Gd²¹⁺ with a weaker or stronger exclusion principle

Gd²¹⁺ (technetium-like gadolinium) has 43 electrons and a fixed nucleus, with H = Σᵢ(−½∇ᵢ² − 64/rᵢ) + W (continuum, nonrelativistic, atomic units), where W sums 1/rᵢⱼ over 903 pairs. Suppose that the electrons were fermions with g spin states: g = 2 is the real case, and g = 43 has the same lowest energy as bosons. Bound the lowest energy E(g) for g = 1, 2, 4, 8, 12 and 43.

Bounds on energies and on their ratios are rounded outwards (lower ones down, upper ones up). Gaps and percentages come from the printed numbers.

Without W, shell n holds gn² particles at −2048/n²:

g | shell populations | Σ 1/(2n²) | E(g) ≥
1 | 1, 4, 9, 16, 13 | 113/50 | −9257
2 | 2, 8, 18, 15 | 111/32 | −14208
4 | 4, 16, 23 | 95/18 | −21618
8 | 8, 32, 3 | 49/6 | −33451
12 | 12, 31 | 79/8 | −40448
43 | 43 | 43/2 | −88064

Smearing the 43 electrons to Gaussians of width s lowers their repulsion, and their difference from a screening charge (charges q shaped like exp(−r²/a²)) has a positive Coulomb energy. Dropping that square gives Onsager's inequality W ≥ Σᵢu(rᵢ) − D, with u(r) = maxₛ[Σq erf(r/√(a² + s²))/r − 1/(√(2π)s)] and D = ΣΣqq′/√(π(a² + a′²)). That leaves independent electrons, whose lowest levels we add up. This holds for every g, with g(2l + 1) places in each level of −½∇² − 64/r + u.

For g = 1, (q, a) = (1.9, 0.038), (6.3, 0.11), (16.3, 0.29), (18.4, 0.71) gives D ≤ 2025.51 and, per electron, the lower bounds 1s −1867.03, 2s −361.45, 2p³ −354.99, 3s −113.07, 3p³ −109.37, 3d⁵ −102.05, 4s −44.01, 4p³ −42.05, 4d⁵ −38.22, 4f⁷ −32.81, 5s −21.04, 5p³ −20.07, 5d⁵ −18.21, 5f⁴ −15.69, so E(1) ≥ −5070.87 − 2025.51 ≥ −7097. Hartree–Fock for 1s 2s 2p³ 3s 3p³ 3d⁵ 4s 4p³ 4d⁵ 4f⁷ 5s 5p³ 5d⁵ 5f⁴ gives E(1) ≤ −7000.

For g = 2, (q, a) = (1.7, 0.023), (5.6, 0.066), (16.4, 0.17), (19.2, 0.47) gives D ≤ 3133.90 (the unrounded sum of self-energies near 50.1, 190, 631, 313 and cross terms near 154, 183, 78.3, 568, 256, 711) and, per electron, the lower bounds 1s² −1774.63, 2s² −305.82, 2p⁶ −293.56, 3s² −86.30, 3p⁶ −80.61, 3d¹⁰ −69.70, 4s² −33.33, 4p⁶ −30.95, 4d⁷ −26.61, so E(2) ≥ −7714.15 − 3133.90 ≥ −10849. Hartree–Fock for [Kr] 4d⁷ gives E(2) ≤ −10645.

For g = 4, (q, a) = (2.4, 0.017), (4.6, 0.046), (11.8, 0.089), (24.1, 0.26) gives D ≤ 4944.00 and, per electron, the lower bounds 1s⁴ −1638.37, 2s⁴ −242.62, 2p¹² −221.60, 3s⁴ −62.83, 3p¹² −55.69, 3d⁷ −43.40, so E(4) ≥ −11406.56 − 4944.00 ≥ −16351. Hartree–Fock for 1s⁴ 2s⁴ 2p¹² 3s⁴ 3p¹² 3d⁷ gives E(4) ≤ −15970.

For g = 8, (q, a) = (2.8, 0.013), (5.4, 0.029), (26.4, 0.091), (8.2, 0.22) gives D ≤ 8316.34 and, per electron, the lower bounds 1s⁸ −1440.89, 2s⁸ −166.74, 2p²⁴ −135.81, 3s³ −47.74, so E(8) ≥ −16263.70 − 8316.34 ≥ −24581. Hartree–Fock for 1s⁸ 2s⁸ 2p²⁴ 3s³ gives E(8) ≤ −23873.

For g = 12, (q, a) = (3.4, 0.012), (7.4, 0.025), (18.9, 0.085), (13.2, 0.15) gives D ≤ 9741.90 and, per electron, the lower bounds 1s¹² −1348.63, 2s¹² −151.77, 2p¹⁹ −119.51, so E(12) ≥ −20275.49 − 9741.90 ≥ −30018. Hartree–Fock for 1s¹² 2s¹² 2p¹⁹ gives E(12) ≤ −29124.

For g = 43, (q, a) = (5.3, 0.01), (22.9, 0.022), (14.6, 0.044) gives D ≤ 27833.94 (the unrounded sum of self-energies near 1121, 9510, 1933 and cross terms near 5667, 1935, 7669) and, per electron, the lower bounds 1s⁴³ −719.75, so E(43) ≥ −30949.25 − 27833.94 ≥ −58784. Hartree–Fock for 1s⁴³ gives E(43) ≤ −56190. By hand, 43 copies of exp(−ζr) with ζ = 64 − 5 × 42/16 = 50.875 give −43ζ²/2 ≤ −55647.

Each gap, split by evaluating the steps in the determinant, against its exchange and self-interaction energy X (uncertified):

g | gap | gap/upper bound's size | smearing loss | dropped square | the rest | X | gap/X
1 | 97 | 1.4% | 35 | 60 | 2 | 172 | 0.56
2 | 204 | 1.9% | 89 | 111 | 4 | 216 | 0.94
4 | 381 | 2.4% | 171 | 206 | 4 | 272 | 1.4
8 | 708 | 3.0% | 310 | 391 | 7 | 357 | 2.0
12 | 894 | 3.1% | 387 | 497 | 10 | 393 | 2.3
43 | 2594 | 4.6% | 1031 | 1535 | 28 | 657 | 3.9

Thomas–Fermi theory would make E proportional to g^(2/3), which ratios of the bounds can test.

g | (g/2)^(2/3) | E(g)/E(2), certified | that scaling is
1 | 0.630 | 0.645 to 0.667 | too small
4 | 1.587 | 1.472 to 1.537 | too large
8 | 2.520 | 2.200 to 2.310 | too large
12 | 3.302 | 2.684 to 2.820 | too large
43 | 7.732 | 5.179 to 5.523 | too large

So the exclusion principle costs Gd²¹⁺ between 45341 and 48139 hartree.